Raising a 2-RDM bound without knowing the answer: 8 electrons in 7 orbitals of ethenethiol with its C1–C2 bond stretched to 1.75 Å

Ethenethiol (C₂H₄S, SMILES C=CS, with its heavy atoms numbered from the left), with its C1–C2 bond stretched from 1.32 to 1.75 Å. Bond lengths in Å: C2–H6 1.08. We keep 8 electrons in 7 localized RHF/6-31G* orbitals, and freeze the other 24. Filled in the mean field: 1 = σ(C2–H6), 2 = σ(C1–C2), 3 = p(S), 4 = π(C1–C2). Empty: 5 = π*(C1–C2), 6 = σ*(C1–C2), 7 = σ*(C2–H6).

H = Σ h_pq E_pq + ½ Σ (pq|rs)(E_pq E_rs − δ_qr E_ps), where E_pq = a_p†a_q + b_p†b_q, and a and b annihilate up and down electrons. Our bounds are for this finite model, defined by these rounded integrals, with h_pq = h_qp, (pq|rs) = (qp|rs) = (rs|pq) and all others zero. Repulsion integrals under 12 were replaced by their mean field. All energies are in millihartree.
h11 = −3322, h22 = −3286, h33 = −2210, h44 = −2627, h55 = −2617, h66 = −2647, h77 = −2383, h12 = −119, h16 = 72, h17 = −358, h26 = 274, h27 = −33, h34 = −141, h35 = 179, h45 = 342, h67 = 30
(11|11) = 712, (11|22) = 375, (11|33) = 239, (11|44) = 333, (11|55) = 385, (11|66) = 380, (11|77) = 649, (22|22) = 620, (22|33) = 227, (22|44) = 439, (22|55) = 444, (22|66) = 584, (22|77) = 380, (33|33) = 447, (33|44) = 215, (33|55) = 245, (33|66) = 224, (33|77) = 235, (44|44) = 403, (44|55) = 410, (44|66) = 442, (44|77) = 326, (55|55) = 443, (55|66) = 461, (55|77) = 376, (66|66) = 600, (66|77) = 382, (77|77) = 647
(12|12) = 13, (14|14) = 17, (15|15) = 28, (16|16) = 18, (17|17) = 155, (24|24) = 47, (25|25) = 23, (26|26) = 154, (27|27) = 19, (35|35) = 26, (45|45) = 141, (46|46) = 24, (56|56) = 32, (57|57) = 18, (67|67) = 19
(11|16) = 14, (11|17) = 14, (11|26) = −101, (11|27) = 32, (11|34) = 32, (11|35) = −36, (11|45) = −126, (22|12) = 18, (22|16) = −28, (22|17) = 84, (22|26) = −18, (22|27) = −15, (22|35) = −50, (22|45) = −14, (33|17) = 28, (33|26) = −33, (33|34) = 12, (33|35) = 52, (33|45) = −48, (33|67) = 13, (44|16) = −15, (44|17) = 60, (44|35) = −47, (44|45) = 13, (55|17) = 82, (55|26) = −19, (55|35) = −46, (55|45) = −21, (66|12) = 13, (66|16) = −24, (66|17) = 88, (66|27) = −13, (66|35) = −54, (77|16) = 12, (77|17) = −13, (77|26) = −104, (77|27) = 25, (77|34) = 30, (77|35) = −34, (77|45) = −119
(12|16) = −13, (12|17) = 16, (14|15) = −22, (14|57) = −15, (15|24) = −16, (15|47) = −14, (15|56) = −12, (15|57) = 20, (16|67) = 13, (17|26) = −39, (17|35) = −12, (17|45) = −39, (17|67) = 12, (24|56) = 35, (25|46) = 22, (26|34) = −25, (26|45) = 114, (27|67) = −17, (34|45) = −33, (47|57) = −13

We want a good lower bound on the energy E of the lowest singlet, and will compare with a trial state only at the end. The variational 2-RDM (two-electron reduced density matrix) lower bound, or bootstrap, is a semidefinite program. Its unknowns are the one- and two-body moments (expectation values), and it minimizes ⟨H⟩ under conditions that the true state meets. The moments that it finds, the minimizer, need not be those of any state. They can be taken real, and averaged over spin rotations and the changes of orbitals' signs that leave H unchanged. We start with the sum rules ⟨N⟩ = 8, ⟨E_pq N⟩ = 8⟨E_pq⟩ and ⟨S²⟩ = 0, and with ⟨O†O⟩ ≥ 0 for every O that removes two electrons (the P condition), adds two (Q) or moves one (G). At each step we try further conditions, going on to larger ones, up to a limit, if none gains much. We shortlist them by their results, and from that list keep the cheapest that gains at least three quarters as much as the best.

For orbital 1, say, α1 = a1†a1, β1 = b1†b1, α1′ = 1 − α1, n1 = E11, m1 = 2 − n1, S1 is its spin, and s1 and d1 project on single and double occupation. Numbers are computed in floating point unless they are called proved. Proved bounds are rounded outwards. Unproved energies and gains can be off by 1 in their last digit, as we round them so that they add up. Working uses the printed numbers, an expectation value given without working uses the unrounded moments, and a 0 may be a small number rounded.

Step 1. P, Q and G give −13665.109. We show a few of the moments, rounded, in units of 10⁻⁴.
moment | meaning | minimizer
n5 | electrons in π*(C1–C2) | 2143
m4 | holes in π(C1–C2) | 2088
n6 | electrons in σ*(C1–C2) | 509
m4n5 | holes in π(C1–C2) times electrons in π*(C1–C2) | 3937
m2n6 | holes in σ(C1–C2) times electrons in σ*(C1–C2) | 784
m1n7 | holes in σ(C2–H6) times electrons in σ*(C2–H6) | 433
S5·S6 | spin correlation of π*(C1–C2) and σ*(C1–C2) | −132
S2·S4 | spin correlation of σ(C1–C2) and π(C1–C2) | −126
S2·S6 | spin correlation of σ(C1–C2) and σ*(C1–C2) | −104
E54² | a pair from π(C1–C2) to π*(C1–C2) | −5628
E62E54 | electrons from σ(C1–C2) to σ*(C1–C2) and from π(C1–C2) to π*(C1–C2) | −2416
E62² | a pair from σ(C1–C2) to σ*(C1–C2) | −2277

Erdahl's T1 condition is ⟨O†O + OO†⟩ ≥ 0 for any sum O of products of three annihilators. The three-body terms cancel. T2 is like T1, but for products of a creator followed by two annihilators. The negative eigenvalues of the whole T1 matrix, over spin orbitals, add up to −1931 in those units, with most weight on products of the orbitals 157 (9%), 246 (9%), 147 (7%) and 456 (7%). Those of T2 add up to −10575, led by 5†45 (3%), 4†17 (3%), 4†45 (3%) and 5†17 (3%).

To find the numbered tests, we scan thousands of simple inequalities at the minimizer, and pick a few that it breaks, favouring short ones with a large estimated gain.

(1) The spin of π(C1–C2) can couple to σ(C2–H6) only while that holds one electron, and S1·S4 is −¾ in a singlet and ¼ in a triplet. So S1·S4 ≥ −¾ s1.
⟨¾ s1 + S1·S4⟩ = ¾(16) + (−30) = −18, which is impossible.

(2) The spin of σ(C1–C2) can't pair fully with π(C1–C2) and σ*(C1–C2) at once. They have spin j ≤ 1, and its product with a spin ½ is at least −(j + 1)/2. So S2·(S4 + S6) ≥ −s2.
⟨s2 + S2·S4 + S2·S6⟩ = 196 + (−126) + (−104) = −34, which is impossible.

Braces limit O to some orbitals. Three sets in braces give the orbitals for each of O's three factors. Doublet or quartet limits O to that spin. We can ask that a few orbitals have a positive reduced density matrix, with only the electron numbers and spins that the other orbitals can complete. Its higher moments are new unknowns, shared with any other condition on those orbitals.
A condition's cost is its number of Lagrange multipliers: one for an equation or inequality, and r(r + 1)/2 for each spin block with r rows, which makes 3724 for P, Q and G. Its least eigenvalue is that of its matrix at the current minimizer, in the moments' units, with a row for each distinct product of operators. Its gain is the rise in the bound when we add it and solve again. A density matrix has a row for each allowed state. Higher moments are chosen to make the least eigenvalue as large as possible, even where kept conditions share them.
To search for good orbitals for a type of condition, we estimate the gains of many choices, solve with up to three of the most promising, and list the best. Other candidates may just take the orbitals of a numbered test. In all we solve with 17 conditions, and list 8.
condition | cost | least eigenvalue | gain
(1) alone | 1 | – | 0.185
density matrix of {1,4} | 15 | −3.0 | 0.185
density matrix of {1,4,7} | 105 | −2.7 | 0.984
density matrix of {2,4,6} | 105 | −2.3 | 0.574
doublet T1 on {1,4,5}{1,4,7}{1,4,7} | 153 | −38 | 1.012
T1 on {5,6}{2,4,5}{2,4,6} | 181 | −47 | 1.530
quartet T1 on {1,2,4,5,6,7} | 210 | −22 | 0.932
quartet T2 on {1,2,4,5,6}†{2,5,6}{4,5,6} | 465 | −47 | 2.414
We keep quartet T2 on {1,2,4,5,6}†{2,5,6}{4,5,6}, and the bound rises to −13662.695.

Step 2. From here on we mostly pick moments that have changed a lot, or that a test below depends on.
moment | meaning | last minimizer | minimizer
n7 | electrons in σ*(C2–H6) | 219 | 215
S1·S2 | spin correlation of σ(C2–H6) and σ(C1–C2) | 23 | 4
S1·S4 | spin correlation of σ(C2–H6) and π(C1–C2) | −30 | −11
S4·S7 | spin correlation of π(C1–C2) and σ*(C2–H6) | 5 | 11
E42E65 | electrons from σ(C1–C2) to π(C1–C2) and from π*(C1–C2) to σ*(C1–C2) | −1094 | −1029

The negative eigenvalues of T1 add up to −1387, led by 147 (11%), 157 (8%), 127 (6%) and 246 (5%). Those of T2 add up to −7362, led by 5†17 (4%), 4†45 (3%), 5†45 (3%) and 4†17 (3%).

(3) This tests the amplitude for moving two electrons from σ(C2–H6) and π*(C1–C2) to π(C1–C2) and σ*(C2–H6) with the T2 operators u = b7†a1a7, v = b5†a4a7 and w = b7†a4a5, writing (u,v) for ⟨u†v + vu†⟩.
(u,u) = ⟨α1α7β7′ + α1′α7′β7⟩ = ⟨α7 − α1′α7 + α1′β7 − α7β7⟩ = 107 − 106 + 105 − 105 = 1
(v,v) = ⟨α4β5′α7 + α4′β5α7′⟩ = ⟨α7 + α4′β5 − α4′α7 − β5α7⟩ = 107 + 914 − 42 − 54 = 925
(w,w) = ⟨α4α5β7′ + α4′α5′β7⟩ = ⟨α5 − α4′α5 + α4′β7 − α5β7⟩ = 1056 − 986 + 49 − 54 = 65
(u,v) = ⟨−a4†b7†b5a1⟩ = −131
(u,w) = ⟨a1†a7†a5a4⟩ = 3
(v,w) = ⟨−a7†b7†b5a5⟩ = 44
For O = 8u + v − w, (O,O) = 64(1) + 925 + 65 + 16(−131) − 16(3) − 2(44) = −1178, which is impossible.

(4) W = S5·S7 − S4·S7 vanishes unless σ*(C2–H6) has an unpaired electron. If only orbital 5 has one too, W ≥ −¾, and if only 4 has, W ≥ −¼. If both have, W is 0 in the quartet and ±½√3 in the doublets. So, rounding down, W ≥ −⅞ s7.
⟨⅞ s7 + S5·S7 − S4·S7⟩ = ⅞(6) + (−15) − 11 = −20.75, which is impossible.

We solve with 22 conditions, and list 12.
condition | cost | least eigenvalue | gain
(4) alone | 1 | – | 0.052
(3) alone | 1 | – | 0.474
doublet T1 on {1,7}{1,7}{3,4,5} | 78 | −38 | 1.076
density matrix of {1,4,7} | 105 | −1.7 | 0.449
T1 on {5,6}{2,4,5}{2,4,6} | 181 | −8.9 | 0.122
quartet T2 on {1,2,5,7}†{1,7}{4,5,7} | 210 | −23 | 0.976
T1 on {7}{1,6,7}{2,4,5,6} | 218 | −31 | 1.089
quartet T1 | 630 | −16 | 0.503
T1 on {1,4,5,6,7} | 875 | −46 | 2.140
density matrix of {1,4,5,7} | 902 | −1.1 | 1.914
T2 on {1,2,5,7}†{1,7}{1,4,5} | 1200 | −45 | 1.470
density matrices of {1,4,5,7} and {1,5,6,7} | 1804 | −1.1 | 2.888
The last addition has cut the gain of T1 on {5,6}{2,4,5}{2,4,6} from 1.530 to 0.122. We keep the density matrices of {1,4,5,7} and {1,5,6,7}, and the bound rises to −13659.807.

Step 3.
moment | meaning | last minimizer | minimizer
m1m4 | holes in σ(C2–H6) times holes in π(C1–C2) | 183 | 92
m4n7 | holes in π(C1–C2) times electrons in σ*(C2–H6) | 181 | 88
n5n7 | electrons in π*(C1–C2) times electrons in σ*(C2–H6) | 195 | 100
n6n7 | electrons in σ*(C1–C2) times electrons in σ*(C2–H6) | 157 | 62
E21 | an electron from σ(C2–H6) to σ(C1–C2) | 52 | 83

The negative eigenvalues of T1 add up to −497, led by 256 (11%), 245 (9%), 456 (9%) and 246 (8%). Those of T2 add up to −2547, led by 5†45 (5%), 4†45 (5%), 4†26 (3%) and 5†46 (3%).

(5) This tests the amplitude for moving an electron from σ(C2–H6) to σ*(C1–C2) with the T1 operators u = a1a4a7, v = a1a5a7 and w = a4a6a7.
(u,u) = ⟨α1α4α7 + α1′α4′α7′⟩ = ⟨α7 + α1′α4′ − α1′α7 − α4′α7⟩ = 98 + 16 − 88 − 23 = 3
(v,v) = ⟨α1α5α7 + α1′α5′α7′⟩ = ⟨α1′ − α1′α5 − α1′α7 + α5α7⟩ = 105 − 32 − 88 + 18 = 3
(w,w) = ⟨α4α6α7 + α4′α6′α7′⟩ = ⟨α4′ − α4′α6 − α4′α7 + α6α7⟩ = 997 − 58 − 23 + 16 = 932
(u,v) = ⟨−a5†a4α1′ + a5†a4α7⟩ = −(−4) + (−2) = 2
(u,w) = ⟨a6†a1α4′ − a6†a1α7⟩ = −61 − 0 = −61
(v,w) = ⟨a4†a6†a5a1⟩ = 44
For O = 12u − 11v + w, (O,O) = 144(3) + 121(3) + 932 − 264(2) + 24(−61) − 22(44) = −1233, which is impossible.

T2′ extends T2 by letting each of its two squares add its own single annihilators, on any of the same orbitals, to O.
We solve with 15 conditions, and list 9.
condition | cost | least eigenvalue | gain
(5) alone | 1 | – | 0.086
(5) with any coefficients | 6 | −4.7 | 0.086
density matrices of {1,2,6}, {1,2,7}, {2,4,6} and {4,5,6} | 420 | −0.83 | 0.394
quartet T2 on {1,2,3,4,5,6}†{2,5,6}{4,5,6} | 666 | −10 | 0.229
T1 on {5,7}{1,5,6}{1,2,4,5} | 735 | −8.0 | 0.287
density matrix of {2,4,5,6} | 902 | −0.81 | 0.864
T1 on {1,2,4,5,6,7} | 2695 | −17 | 1.092
T2′ on {1,2,3,4,5,6}†{2,5,6}{2,4,5,6} | 5919 | −60 | 1.199
all of T1 | 6958 | −32 | 1.627
We keep all of T1, and the bound rises to −13658.180.

Step 4.
moment | meaning | last minimizer | minimizer
d5 | π*(C1–C2) doubly occupied | 907 | 864
m4 | holes in π(C1–C2) | 1993 | 1943
n5 | electrons in π*(C1–C2) | 2075 | 2005
E52E64 | electrons from σ(C1–C2) to π*(C1–C2) and from π(C1–C2) to σ*(C1–C2) | −124 | −174
E62E45 | electrons from σ(C1–C2) to σ*(C1–C2) and from π*(C1–C2) to π(C1–C2) | 928 | 904

The whole T1 matrix has hardly any negative part. The negative eigenvalues of T2 add up to −534, led by 5†45 (9%), 4†45 (7%), 6†26 (4%) and 2†26 (4%).

We solve with 6 conditions, and list 5.
condition | cost | least eigenvalue | gain
density matrices of {1,2,3}, {1,2,4}, {1,2,5} and {1,2,6} | 420 | 0.06 | 0.003
quartet T1 | 630 | 0 | 0.000
density matrix of {2,4,5,6} | 902 | −0.32 | 0.266
T2′ on {2,3,4,5,6} | 10455 | −16 | 0.204
quartet T2 | 10878 | −5.7 | 0.235
We keep the density matrix of {2,4,5,6}, and the bound rises to −13657.914.

We stop here, as the conditions' gains have become small next to their total so far.

How much is still missing? The bound has risen by 7.195, while the sum of T2's negative eigenvalues, in units of 10⁻⁴, has gone from −10575 to −437. But that sum can't see what T2 itself misses, so a small one doesn't mean a small gap. To know, we need an upper bound.
A configuration lists the number of electrons in each orbital. The upper bound comes from a trial state, here the lowest singlet eigenvector, at −13656.109. Its main configurations, with their weights rounded down, are 2222000 87.0%, 2220200 7.8%, 2121110 1.8%, 2022020 0.89%, 0222002 0.61%, 2221100 0.39%. So the gap was 9.000 and is now 1.805, with 80% of it closed.

These four additions cost 10129. Leaving out each addition in turn would lose 0.000, 0.182, 1.029 and 0.266. So quartet T2 on {1,2,4,5,6}†{2,5,6}{4,5,6} could now be dropped. For comparison, P, Q and G would leave 2.279 with all of T1 at a cost of 6958, or 0.361 with all of T2′ at a cost of 74781.

For the conditions that we kept, the Lagrange multipliers write H as a constant plus terms with nonnegative expectation values (a sum-of-squares certificate, too long to print). Rounding them and the trial state, checking in exact arithmetic and rounding the result outwards proves −13657.915 ≤ E ≤ −13656.109.
Evaluating the certificate in the trial state shows where the remaining gap is, rounded so as to add up: 0.020 in P, 0.118 in Q, 0.794 in G, 0.110 in the density matrices of {1,4,5,7} and {1,5,6,7}, 0.549 in all of T1 and 0.214 in the density matrix of {2,4,5,6}. The other condition has under 0.001.